Building the Kantorovich potential of three electrons on 11 sites of a triangular lattice

A finite lattice model has three electrons, at most one per site. Along two unit vectors at 60°, the sites are A (1,0), B (2,0), C (3,0), D (1,1), E (2,1), F (3,1), G (0,2), H (1,2), J (2,2), K (3,2), L (0,3):

  A B C
   D E F
  G H J K
   L

The Coulomb pair energy 60/r is rounded to w = 60, 35, 30, 23, 20, 17 at squared distances r² = 1, 3, 4, 7, 9, 12. The mean occupations are ρ = A 0.35, B 0.3, C 0.35, D 0.5, E 0.3, F 0.3, G 0.1, H 0.15, J 0.25, K 0.15, L 0.25. A plan is a mixture of configurations (lists of occupied sites) with these means, and V is the least mean repulsion of any plan. No quantum state with these occupations has less.

The pair energies are
   B  C  D  E  F  G  H  J  K  L
A 60 30 60 35 23 35 30 23 17 23
B    60 60 60 35 30 35 30 23 23
C       35 60 60 23 30 35 30 20
D          60 30 60 60 35 23 35
E             60 35 60 60 35 30
F                23 35 60 60 23
G                   60 30 20 60
H                      60 30 60
J                         60 35
K                            23

Given any potential u on the sites, call a configuration's repulsion minus its sum of u its net energy. If c is the lowest of the 165 net energies, averaging gives V ≥ c + Σ u_i ρ_i. Start from the Fermi–Amaldi potential, 2/3 of Σ_{j≠i} w_ij ρ_j, rounded: u = A 65, B 84, C 71, D 76, E 93, F 73, G 74, H 87, J 75, K 60, L 55. The lowest is BGK, with c = 73 − 84 − 74 − 60 = −145, so V ≥ −145 + 222.55 = 77.55.

If every lowest configuration has at most k electrons in a set S, but ρ(S) > k, raising u on S by δ gains δ(ρ(S) − k), until a fuller configuration ties. Each step scans many sets for an S with a large gain. It lists the configurations that are lowest, then one that ties with them soonest and its present net energy.
1. S = D has ρ = 0.5 but gets none from BGK. CDK has 1 there, at 88 − 71 − 76 − 60 = −119, so δ = 26. Now u = (65, 84, 71, 102, 93, 73, 74, 87, 75, 60, 55), c = −145, V ≥ 90.55.
2. S = AE has ρ = 0.65 but gets none from BGK, CDK. AEK has 2 there, at 87 − 65 − 93 − 60 = −131, so δ = 14/2 = 7. Now u = (72, 84, 71, 102, 100, 73, 74, 87, 75, 60, 55), c = −145, V ≥ 95.1.
3. S = BCEFJL has ρ = 1.75 but gets 1 from AEK, BGK, CDK. BFG has 2 there, at 88 − 84 − 73 − 74 = −143, so δ = 2. Now u = (72, 86, 73, 102, 102, 75, 74, 87, 77, 60, 57), c = −147, V ≥ 96.6.
4. S = ABCDEGHL has ρ = 2.3 but gets 2 from AEK, BFG, BGJ, BGK, CDJ, CDK. AEG has 3 there, at 105 − 72 − 102 − 74 = −143, so δ = 4. Now u = (76, 90, 77, 106, 106, 75, 78, 91, 77, 60, 61), c = −155, V ≥ 97.8.
5. S = ABCDEF has ρ = 2.1 but gets at most 2 from AEG, AEK, AEL, BFG, BGJ, BGK, CDJ, CDK. BDF has 3 there, at 125 − 90 − 106 − 75 = −146, so δ = 9. Now u = (85, 99, 86, 115, 115, 84, 78, 91, 77, 60, 61), c = −173, V ≥ 98.7.
6. S = BHJKL has ρ = 1.1 but gets at most 1 from AEG, AEK, AEL, BDF, BFG, CDJ, CDK. BFH has 2 there, at 105 − 99 − 84 − 91 = −169, so δ = 4. Now u = (85, 103, 86, 115, 115, 84, 78, 95, 81, 64, 65), c = −177, V ≥ 99.1.
7. S = ADGH has ρ = 1.1 but gets 1 from AEK, AEL, BDF, BFG, BFH, CDJ, CDK. ACH has 2 there, at 90 − 85 − 86 − 95 = −176, so δ = 1. Now u = (86, 103, 86, 116, 115, 84, 79, 96, 81, 64, 65), c = −178, V ≥ 99.2.
8. S = DEGH has ρ = 1.05 but gets 1 from ACH, AEK, AEL, AFH, BDF, BFG, BFH, CDJ, CDK. DEK has 2 there, at 118 − 116 − 115 − 64 = −177, so δ = 1. Now u = (86, 103, 86, 117, 116, 84, 80, 97, 81, 64, 65), c = −179, V ≥ 99.25.
9. S = ABDGHJKL has ρ = 2.05 but gets 2 from ACH, AEK, AEL, AFH, BDF, BFG, BFH, CDJ, CDK, DEK. BDK has 3 there, at 106 − 103 − 117 − 64 = −178, so δ = 1. Now u = (87, 104, 86, 118, 116, 84, 81, 98, 82, 65, 66), c = −181, V ≥ 99.3.

The lowest configurations can now be mixed into ρ, and such a plan attains the bound:
probability | configuration | repulsion | sum of u
0.25 | AEL | 35 + 23 + 30 = 88 | 269
0.25 | CDJ | 35 + 35 + 35 = 105 | 286
0.1 | BDF | 60 + 35 + 30 = 125 | 306
0.1 | BFG | 35 + 30 + 23 = 88 | 269
0.05 | ACH | 30 + 30 + 30 = 90 | 271
0.05 | AFH | 23 + 30 + 35 = 88 | 269
0.05 | BDK | 60 + 23 + 23 = 106 | 287
0.05 | BFH | 35 + 35 + 35 = 105 | 286
0.05 | CDK | 35 + 30 + 23 = 88 | 269
0.05 | DEK | 60 + 23 + 35 = 118 | 299
Hence V = 0.25·88 + 0.25·105 + 0.1·125 + 0.1·88 + 0.05·90 + 0.05·88 + 0.05·106 + 0.05·105 + 0.05·88 + 0.05·118 = 99.3, which is 67.88 below the mean field, Σ_{i<j} w_ij ρ_i ρ_j ≈ 167.18. Relative to that 67.88, the gap was 32% initially, 6.2% after step 2, 0.88% after step 5, 0.15% after step 7 and 0.074% after step 8.